Ground-state bootstrap of a Kerr oscillator and one linear mode

Bosonic modes a and b have, with no cut-off on the number of quanta,
  H = a†²a² − 2a†a + b†b − 0.5(a†b + b†a) − 0.5(a†b†a + a†ab).
Bound its lowest eigenvalue E₀ on both sides.

Bounds, including derived ones, are rounded outwards (lower ones down, upper ones up). Widths and growth factors come from the printed numbers, and keep two significant digits.

Means are taken in a ground state, averaged over complex conjugation, so they are real. The equations of motion are
  [a, H] = 2a†a² − 0.5b†a − 0.5ab − 2a − 0.5b
  [b, H] = −0.5a†a − 0.5a + b
Stationarity, ⟨[O, H]⟩ = 0, gives
  O = a: 2⟨a†a²⟩ − 0.5⟨ab⟩ − 0.5⟨b†a⟩ − 2⟨a⟩ − 0.5⟨b⟩ = 0
  O = b: −0.5⟨a†a⟩ − 0.5⟨a⟩ + ⟨b⟩ = 0
  O = a²: 4⟨a†a³⟩ − ⟨a²b⟩ − ⟨b†a²⟩ − 2⟨a²⟩ − ⟨ab⟩ = 0
  O = a†b: −2⟨a†b†a²⟩ − 0.5⟨a†a²⟩ + 0.5⟨b†ab⟩ + 0.5⟨b†²a⟩ − 0.5⟨a†a⟩ + 3⟨b†a⟩ + 0.5⟨b†b⟩ = 0
  O = ab: 2⟨a†a²b⟩ − 0.5⟨a†a²⟩ − 0.5⟨ab²⟩ − 0.5⟨b†ab⟩ − 0.5⟨a²⟩ − ⟨ab⟩ − 0.5⟨b²⟩ − 0.5⟨a⟩ = 0
No operator lowers the ground energy, so ⟨O†[H, O]⟩ ≥ 0:
  O = a: −2⟨a†²a²⟩ + ⟨a†ab⟩ + 2⟨a†a⟩ + 0.5⟨b†a⟩ ≥ 0
  O = a†: 2⟨a†²a²⟩ − ⟨a†ab⟩ + 2⟨a†a⟩ − 0.5⟨b†a⟩ − ⟨b⟩ − 2 ≥ 0
  O = b: 0.5⟨a†ab⟩ + 0.5⟨b†a⟩ − ⟨b†b⟩ ≥ 0
  O = b†: −0.5⟨a†ab⟩ − 0.5⟨b†a⟩ + ⟨b†b⟩ + 1 ≥ 0
  O = a†a: 0.5⟨b†a⟩ ≥ 0
  O = a†b: 2⟨a†²b†a²b⟩ + 0.5⟨a†²a²b⟩ − ⟨a†b†ab²⟩ + 0.5⟨a†b†a²⟩ + ⟨a†b†ab⟩ − 0.5⟨b†²ab⟩ + ⟨a†ab⟩ − ⟨b†b²⟩ + 0.5⟨b†a⟩ − 3⟨b†b⟩ ≥ 0

For a short certificate, H equals −4.66 + v†Gv, where the positive pivots of G's Gaussian elimination show that it is a sum of squares:
  v = (b, a†a, a, a†, 1), G = [1, −0.5, −0.5, 0, 0; −0.5, 1, 0.3378, −0.3378, −1.751; −0.5, 0.3378, 0.3235, 0, −0.3552; 0, −0.3378, 0, 0.1785, 0.693; 0, −1.751, −0.3552, 0.693, 4.4815], pivots ≈ 1.0, 0.75, 0.063, 0.0016, 0.035
So E₀ ≥ −4.66.

By themselves, squares O†O with O above weight 2 add nothing, since their leading terms can't cancel. They count in the rows that impose both ⟨O†O⟩ ≥ 0 and ⟨O†[H, O]⟩ ≥ 0. The weights are 1 for a and 2 for b. The table has the least and greatest ⟨H⟩ that the constraints allow, for all O up to a weight, from exactly checked semidefinite duals. The width between them is relative to 1.57, the best upper bound's gain over the best coherent state, whose energy is about −2.953.

constraints | free moments | lower | upper | width | seconds
squares only | 16 | −4.575 | none | — | 0.02
both, weight 2 | 14 | −4.575 | −1.67 | 1.9 | 0.04
both, weight 3 | 35 | −4.575 | −1.67 | 1.9 | 0.4
both, weight 4 | 60 | −4.519348 | −4.51899 | 2.3×10⁻⁴ | 0.6
both, weight 5 | 105 | −4.51927708 | −4.5192720 | 3.2×10⁻⁶ | 13
both, weight 6 | 154 | −4.51927697 | −4.51927696 | 6.4×10⁻⁹ | 31

A trial state with 30 oscillator states a mode gives E₀ ≤ −4.51927696. With constraints left out at weight 4, each bound's distance from the opposite end of the best interval, [−4.51927697, −4.51927696], grows by the factor in brackets:

restriction | lower | upper
O above weight 2 only annihilates | −4.575 (×780) | −1.67 (×9900)
O above weight 2 has at most one creation operator | −4.52019 (×13) | −4.5112 (×28)
no O above weight 2 mixes modes | −4.5276 (×120) | −4.31 (×730)
⟨O†[H, O]⟩ ≥ 0 only to weight 3, stationarity kept | −4.5218 (×36) | −4.32 (×690)
⟨O†O⟩ only to weight 3 | −4.5204 (×16) | −4.505 (×50)

With ⟨H⟩ at most the trial state's energy, the constraints bound other means, beside uncertified values.

mean of | certified at weight 4 | an optimum with squares only
a†a | [2.81839, 2.81925] | 2.81
b†b | [4.6134, 4.6159] | 4.59
a†²a² | [5.7441, 5.7480] | 5.64
a† + a | [2.95165, 2.95255] | 2.86
a†² + a² | [3.0004, 3.0017] | 2.77
a†b + b†a | [6.3529, 6.3560] | 6.36
a†b† + ab | [6.4005, 6.4032] | 6.37
a†b†ab | [13.0535, 13.0626] | not fixed

The best coherent state, rounded to a = 1.5 and b = 1.9, gives E₀ ≤ −2.952. The ratio ⟨a†²a²⟩/⟨a†a⟩² is in [0.7226, 0.7237], so the number distribution is narrower than Poisson's. The variance of a + a† is in [0.9196, 0.9280], below the vacuum's 1. The covariance of a†a and b†b is positive, in [0.040, 0.061].